Boundary terms in a cluster bound for the spinless model with two repulsions on the rectangular lattice at n = 3/8

Spinless fermions move on an infinite two-dimensional lattice. The bond vectors, in the lattice basis, are of three types:
  α (chains): (1,0), with t = 1, V = 4
  β (between chains): (0,1), with t = 0.8, V = 3.2
  γ (farther pairs): (1,1), (1,−1), with t = 0, V = 1
Each site has eight bonds.

  H = Σ_bonds [−t T_ij + V n_i n_j],

with T_ij = c†_i c_j + h.c. and n_i = c†_i c_i. There are n = 3/8 fermions per site, and e is the ground-state energy per site.

Take the cluster 00 01 02 10 11 12 21, with sites numbered 1 to 7 in that order. Sites are named by position, so 10 is the site at (1,0). Which equalities between the means of equivalent operators raise its lower bound on e most, once the weights of H's own terms are optimized?

Bounds are rounded outwards (lower ones down, upper ones up). Gaps and percentages come from the printed numbers.

Averaging a ground state over the lattice's symmetries keeps its energy and gives equivalent terms equal means. So if a cluster operator h has the same total coefficient, for each type of term, as one cell of H − μ Σ n_i, then e − 0.375μ = ⟨h⟩, which is at least the lowest level λ of h over all sectors of particle number. Each bound has its own best μ, and a cluster's means refer to a mixture of the lowest states of h with the right density. The cluster has the bonds α 14 25 36 57, β 12 23 45 56, γ 15 24 26 35 47 67. Equal weights give
  h = −0.25(T_14 + T_25 + T_36 + T_57) − 0.2(T_12 + T_23 + T_45 + T_56) + (n_1 n_4 + n_2 n_5 + n_3 n_6 + n_5 n_7) + 0.8(n_1 n_2 + n_2 n_3 + n_4 n_5 + n_5 n_6) + (1/3)(n_1 n_5 + n_2 n_4 + n_2 n_6 + n_3 n_5 + n_4 n_7 + n_6 n_7) − μ[(1/7)(n_1 + n_2 + n_3 + n_4 + n_5 + n_6 + n_7)],
and e ≥ −0.5138 at μ ≈ 1.34. The largest sector has 35 states. Some of the means that should agree are (uncertified)
  T_14 0.824, T_25 0.116, T_57 0.394;
  T_12 0.302, T_45 0.160;
  n_1 n_5 0.062, n_2 n_4 0.018, n_4 n_7 0.121;
  n_1 0.635, n_2 0.081, n_4 0.299, n_5 0.103, n_7 0.573.
The optimized weights, at μ = 4.55, round to
  h = −0.14(T_14 + T_36)/2 − 0.37 T_25 − 0.49 T_57 − 0.26(T_12 + T_23)/2 − 0.54(T_45 + T_56)/2 + 1.19(n_1 n_4 + n_3 n_6)/2 + 2.09 n_2 n_5 + 0.72 n_5 n_7 + 0.95(n_1 n_2 + n_2 n_3)/2 + 2.25(n_4 n_5 + n_5 n_6)/2 + 1.18(n_1 n_5 + n_3 n_5)/2 + 0.82(n_2 n_4 + n_2 n_6)/2 − 0.83(n_1 + n_3)/2 − 1.11 n_2 − 1.21(n_4 + n_6)/2 − 1.36 n_5 − 0.04 n_7.
With 0, 1, 2, … fermions the lowest levels are about 0.00, −1.819, −1.819, −1.816, −1.818, −1.25, −0.39, 4.65. The proved minimum gives e ≥ −1.8187 + 4.55 × 0.375 ≥ −0.1125. A separate certificate, not shown, has less rounded coefficients, and its own minimum over all particle numbers gives −0.1100.

Upper bounds come from trial states. Uncorrelated sites, filled at random, have energy 1.29375. A Hartree–Fock state in a doubled cell (densities that differ by up to 0.52 on equivalent sites) gives e ≤ 0.2328. Separate strips holding 13/16 of the bonds, in matrix-product states of bond dimension 20, give e ≤ 0.2072. A gap is the distance from a lower bound to 0.2072, relative to the energy 1.29375 − 0.2072 ≈ 1.0866 gained over the uncorrelated sites.

If operators F and G are equivalent in the lattice, a multiple of F − G may be added to h, and the best one forces ⟨F⟩ = ⟨G⟩. Below, operators are averaged over the permutations generated by (1 3)(4 6). For the five types of operator whose means disagree most, among simple ones on up to three orbitals, imposing just the most violated relation gives
  T_24 − T_15, with mean 0.159: e ≥ −0.0984;
  n_4 T_67 − n_1 T_35, with mean 0.088: e ≥ −0.1072;
  T_13 − T_46, with mean 0.069: e ≥ −0.1094;
  n_1 T_25 − n_4 T_25, with mean 0.066: e ≥ −0.1021;
  n_1 T_24 − n_4 T_15, with mean 0.059: e ≥ −0.0999.
Each step below makes such trials and keeps the best, reoptimizing all coefficients. An arrow is a translation, and ~ another symmetry.
step | F | G | their sites | ⟨F⟩, ⟨G⟩ before | both after | lower bound | its rise as a share of the starting gap
1 | T_24 | T_15 | 01 10 ~ 00 11 | 0.239, 0.080 | 0.137 | −0.0984 | 3.7%
2 | n_1 T_25 | n_4 T_57 | 00 01 11 → 10 11 21 | 0.171, 0.127 | 0.158 | −0.0922 | 2.0%
3 | n_1 T_45 | n_5 T_12 | 00 10 11 ~ 11 00 01 | 0.085, 0.054 | 0.067 | −0.0868 | 1.7%
4 | n_4 T_17 | n_5 T_17 | 10 00 21 ~ 11 00 21 | −0.053, −0.081 | −0.076 | −0.0850 | 0.6%
5 | n_2 T_16 | n_5 T_16 | 01 00 12 ~ 11 00 12 | −0.096, −0.124 | −0.113 | −0.0833 | 0.5%
6 | n_2 T_47 | n_7 T_24 | 01 10 21 ~ 21 01 10 | 0.070, 0.024 | 0.041 | −0.0818 | 0.5%
7 | n_4 n_6 | n_1 n_3 | 10 12 → 00 02 | 0.183, 0.136 | 0.169 | −0.0803 | 0.5%
8 | n_4 T_25 | n_5 T_14 | 10 01 11 ~ 11 00 10 | 0.173, 0.144 | 0.158 | −0.0769 | 1.1%
9 | n_1 T_26 | n_4 T_35 | 00 01 12 ~ 10 02 11 | 0.100, 0.076 | 0.084 | −0.0751 | 0.6%
10 | n_2 T_15 | n_5 T_47 | 01 00 11 → 11 10 21 | −0.014, −0.031 | −0.022 | −0.0726 | 0.8%
11 | n_2 T_46 | n_5 T_13 | 01 10 12 ~ 11 00 02 | −0.029, −0.081 | −0.054 | −0.0719 | 0.2%
12 | n_5 T_13 | n_7 T_46 | 11 00 02 → 21 10 12 | −0.054, −0.097 | −0.079 | −0.0708 | 0.3%

At step 2 the largest mismatch, 0.052 between T_46 and T_13, would have gained 0.0004, against 0.0062 for the one kept.

Optimizing the weights of H's terms imposes 12 relations and gives −0.1100. Whole families add to that:
family | more relations | lower bound | share of that gap closed
+ n_k T_ij | 29 | −0.0729 | 12%
+ n_k n_i n_j | 10 | −0.0951 | 4.7%
+ T_ij | 3 | −0.0964 | 4.3%
+ n_i n_j | 1 | −0.1098 | 0.1%
+ the families on up to two orbitals together | 4 | −0.0948 | 4.8%
+ the families on up to three orbitals together | 43 | −0.0623 | 15%
The single families' largest mismatches at the optimized weights are n_4 T_67 0.116 against n_1 T_35 0.028; n_2 n_4 n_6 0.098 against n_1 n_3 n_5 0.075; T_24 0.239 against T_15 0.080; n_4 n_6 0.174 against n_1 n_3 0.150.
The last row took 0.3 s from a warm start, and the twelve chosen relations reach 82% of its gain over their starting point.

The gap 0.2695 of the best bound splits among the terms of H by the difference of their uncertified means:
term | coefficient per site | mean in the bound | in the best trial state | part of the gap
T_ij on α bonds | −1 | 0.52270 | 0.32223 | 0.2005
n_i n_j on α bonds | 4 | 0.02850 | 0.03631 | 0.0312
T_ij on β bonds | −0.8 | 0.28218 | 0.23835 | 0.0351
n_i n_j on β bonds | 3.2 | 0.07336 | 0.07093 | −0.0078
n_i n_j on γ bonds | 2 | 0.16873 | 0.17391 | 0.0104
These approximate parts add up to 0.2694.

Result: −0.0623 ≤ e ≤ 0.2072, a gap of 25%. The lower bound comes from adding the families on up to three orbitals together, by a separate certificate that is not shown. The best mean-field energy found, 0.2328, is too high by 0.0256 to 0.2951.